A quantum Hall bilayer at total filling 2/3 of the n = 1 Landau level, with Yukawa repulsion

Spin-polarized electrons, half in each of two infinite planes, are confined to the n = 1 Landau level, at total filling ν = 2/3, with no tunnelling. Lengths are in magnetic lengths ℓ, and energies in e²/ℓ. The pair potential is v(r) = exp(−0.4r)/r, with transform v̂(k) = 2π/√(k² + 0.16). The level's form factor is F = 1 − (1/2)x, with x = k². Between the layers it is v_o = v(√(r² + d²)), for separations d = 0.5, 1.5 and 3. We bound ε, the least interaction energy per particle less the uniform mean field, in this projected model.

Bounds are rounded outwards: lower ones and their terms down, and upper ones (the trial states' energies) up. Gaps and percentages come from the printed numbers.

A particle has on average aₘ ≥ 0 partners of relative angular momentum m in its own layer, and bₘ ≥ 0 in the other. The guiding centres Rⱼ have three nonnegative structure factors s = ⟨|Σⱼσⱼ exp(ik·Rⱼ)|²⟩/N, averaged over angles. In s₊, σ = 1 and the mean density's peak is removed; in s₋, σ = ±1 by layer; and in sₓ, σ flips the layer. With [f] = ∫s f exp(−x/2) dx, x = k² and Laguerre's Lₘ(x),

aₘ = 2/3 − 2(−1)ᵐ + ([Lₘ]₊ + [Lₘ]₋)/2, bₘ = 2/3 + ([Lₘ]₊ − [Lₘ]₋)/2, [Lₘ]ₓ = (−1)ᵐ(2 − bₘ).

The last relation holds because swapping a pair's labels is, by the statistics, swapping its positions. Likewise aₘ = 0 for even m. With U_± = F²(v̂ ± v̂_o)/(8π), ε = ε₀ + ([U₊]₊ + [U₋]₋)/2, where ε₀ = −½∫(U₊ + U₋) exp(−x/2) dx = −0.33330, rounded down. Since s ≥ 0, any W ≤ U has [W] ≤ [U], and any Y ≥ 0 has [Y] ≥ 0. A certificate is a W whose moment the constraints bound from below. Interval arithmetic proves each inequality for all x > 0.

d = 0.5.
W₊ = 0.0557L₀ + 0.0541L₂ + 0.00565L₃ = 0.11545 − 0.12515x + 0.07105x²/2 − 0.00565x³/6 ≤ U₊
W₋ = 0.0353L₀ + 0.0352L₂ + 0.00285L₃ = 0.07335 − 0.07895x + 0.04375x²/2 − 0.00285x³/6 ≤ U₋

x | 0.5 | 1 | 2.1 | 2.7 | 4 | 8.4 | 12.7
U₊ | 0.2884 | 0.0919 | 0.0006 | 0.0259 | 0.1668 | 1.078 | 2.328
W₊ | 0.0616 | 0.0249 | 0.0006 | 0.0180 | 0.1230 | 1.013 | 2.327
U₋ | 0.0578 | 0.0242 | 0.0002 | 0.0103 | 0.0784 | 0.6724 | 1.663
W₋ | 0.0393 | 0.0158 | −0.0004 | 0.0103 | 0.0772 | 0.6721 | 1.626

So [W₊]₊ + [W₋]₋ = 0.3436 − 0.2309ν + 0.0204b₀ + 0.0189b₂ + 0.0085a₃ + 0.0028b₃, and ε ≥ −0.33330 + 0.09483 = −0.23847.

d = 1.5.
W₊ = 0.049L₀ + 0.048L₂ + 0.006L₃ = 0.103 − 0.114x + 0.066x²/2 − 0.006x³/6 ≤ U₊
W₋ = 0.048L₀ + 0.047L₂ + 0.006L₃ = 0.101 − 0.112x + 0.065x²/2 − 0.006x³/6 ≤ U₋

x | 0.5 | 1 | 2.2 | 2.3 | 4 | 8.7 | 9.6 | 15
U₊ | 0.2243 | 0.0696 | 0.0018 | 0.0039 | 0.1283 | 0.9534 | 1.166 | 2.721
W₊ | 0.0541 | 0.0210 | 0.0013 | 0.0032 | 0.1110 | 0.9505 | 1.165 | 2.443
U₋ | 0.1219 | 0.0465 | 0.0015 | 0.0032 | 0.1168 | 0.9317 | 1.145 | 2.705
W₋ | 0.0530 | 0.0205 | 0.0013 | 0.0032 | 0.1090 | 0.9280 | 1.136 | 2.359

So [W₊]₊ + [W₋]₋ = 0.36 − 0.206ν + 0.001b₀ + 0.001b₂ + 0.012a₃, and ε ≥ −0.33330 + 0.11133 = −0.22197.

d = 3.
W₊ = 0.0491L₀ + 0.0478L₂ + 0.0062L₃ = 0.1031 − 0.1142x + 0.0664x²/2 − 0.0062x³/6 ≤ U₊
W₋ = W₊ ≤ U₋
Y = 0.0001L₀ ≥ 0

x | 0.5 | 1 | 2.2 | 2.3 | 3.9 | 8.8 | 8.9 | 15
U₊ | 0.1882 | 0.0603 | 0.0016 | 0.0036 | 0.1122 | 0.9656 | 0.9887 | 2.713
W₊ | 0.0542 | 0.0211 | 0.0015 | 0.0035 | 0.1014 | 0.9650 | 0.9880 | 2.373
U₋ | 0.1580 | 0.0557 | 0.0016 | 0.0036 | 0.1117 | 0.9654 | 0.9885 | 2.713
Y | 0.0001 | 0.0001 | 0.0001 | 0.0001 | 0.0001 | 0.0001 | 0.0001 | 0.0001

So [W₊]₊ + [W₋]₋ − [Y]ₓ = 0.3626 − 0.2062ν + 0.0001b₀ + 0.0124a₃, and ε ≥ −0.33330 + 0.11256 = −0.22074.

Upper bounds come from Hartree–Fock states. In a coherent one every electron is in the layers' even superposition, and in a staggered one each layer has its own shifted copy of the pattern.

State | d = 0.5 | d = 1.5 | d = 3
coherent uniform occupation | −0.1704 | −0.1370 | −0.1213
coherent stripes | −0.2030 (period 5) | −0.1634 (period 5) | −0.1426 (period 5)
coherent triangular Wigner crystal | −0.2062 (of holes) | −0.1661 (of holes) | −0.1447 (of holes)
coherent triangular crystal of 2-particle bubbles | −0.2045 (of holes) | −0.1649 (of holes) | −0.1438 (of holes)
coherent triangular crystal of 3-particle bubbles | −0.1921 (of holes) | −0.1556 (of holes) | −0.1363 (of holes)
staggered stripes | −0.1925 (period 9) | −0.1810 (period 5.1) | −0.1806 (period 5)
staggered triangular Wigner crystal | −0.1873 | −0.1872 | −0.1871
staggered square Wigner crystal | −0.1855 | −0.1871 | −0.1873
staggered square crystal of 2-particle bubbles | −0.1942 | −0.1840 | −0.1801

Optimized lower bounds follow, first from the pair constraints up to a given m, and last with one group of them left out.

Constraints | d = 0.5 | d = 1.5 | d = 3 | Time
s ≥ 0 alone | −0.3333 | −0.3333 | −0.3333 | –
m ≤ 1 | −0.3333 | −0.3333 | −0.3333 | 0.06 s
m ≤ 3 | −0.2385 | −0.2214 | −0.2206 | 0.1 s
m ≤ 5 | −0.2382 | −0.2211 | −0.2200 | 0.2 s
m ≤ 7 | −0.2372 | −0.2207 | −0.2196 | 0.3 s
m ≤ 11 | −0.2366 | −0.2205 | −0.2193 | 0.4 s
m ≤ 15 | −0.2364 | −0.2204 | −0.2191 | 0.8 s
m ≤ 19 | −0.2364 | −0.2204 | −0.2191 | 0.9 s
m ≤ 19 without the statistics' zeros | −0.2377 | −0.2206 | −0.2194 | –
m ≤ 18 without aₘ ≥ 0 | −0.2393 | −0.2284 | −0.2280 | –
m ≤ 19 without bₘ ≥ 0 | −0.2458 | −0.2209 | −0.2191 | –
m ≤ 19 without sₓ ≥ 0 | −0.2365 | −0.2204 | −0.2191 | –

With gaps relative to the best trial energy:
At d = 0.5, −0.2364 ≤ ε ≤ −0.2062 (15%).
At d = 1.5, −0.2204 ≤ ε ≤ −0.1872 (18%).
At d = 3, −0.2191 ≤ ε ≤ −0.1873 (17%).

The first amplitudes at the relaxations' optima are uncertified, and 0 means under 0.0005.

m | 0 | 1 | 2 | 3 | 4 | 5 | 6 | 7
pseudopotential Vₘ in a layer | 0.351 | 0.180 | 0.230 | 0.111 | 0.0725 | 0.0521 | 0.0394 | 0.0308
d = 0.5, Vₘ across | 0.249 | 0.161 | 0.148 | 0.0982 | 0.0682 | 0.0500 | 0.0382 | 0.0300
d = 0.5, aₘ | 0 | 0.26 | 0 | 0 | 0 | 4.33 | 0 | 0.64
d = 0.5, bₘ | 0 | 2.10 | 0 | 0.65 | 1.35 | 0 | 0 | 0
d = 1.5, Vₘ across | 0.133 | 0.101 | 0.0812 | 0.0633 | 0.0492 | 0.0387 | 0.0309 | 0.0251
d = 1.5, aₘ | 0 | 0.13 | 0 | 0 | 0 | 5.05 | 0 | 1.26
d = 1.5, bₘ | 0 | 2.12 | 0 | 1.23 | 0.40 | 0 | 0 | 0
d = 3, Vₘ across | 0.0556 | 0.0457 | 0.0379 | 0.0316 | 0.0264 | 0.0221 | 0.0187 | 0.0158
d = 3, aₘ | 0 | 0.13 | 0 | 0 | 0 | 5.05 | 0 | 1.29
d = 3, bₘ | 0 | 1.89 | 0.38 | 1.21 | 0.24 | 0 | 0 | 0.93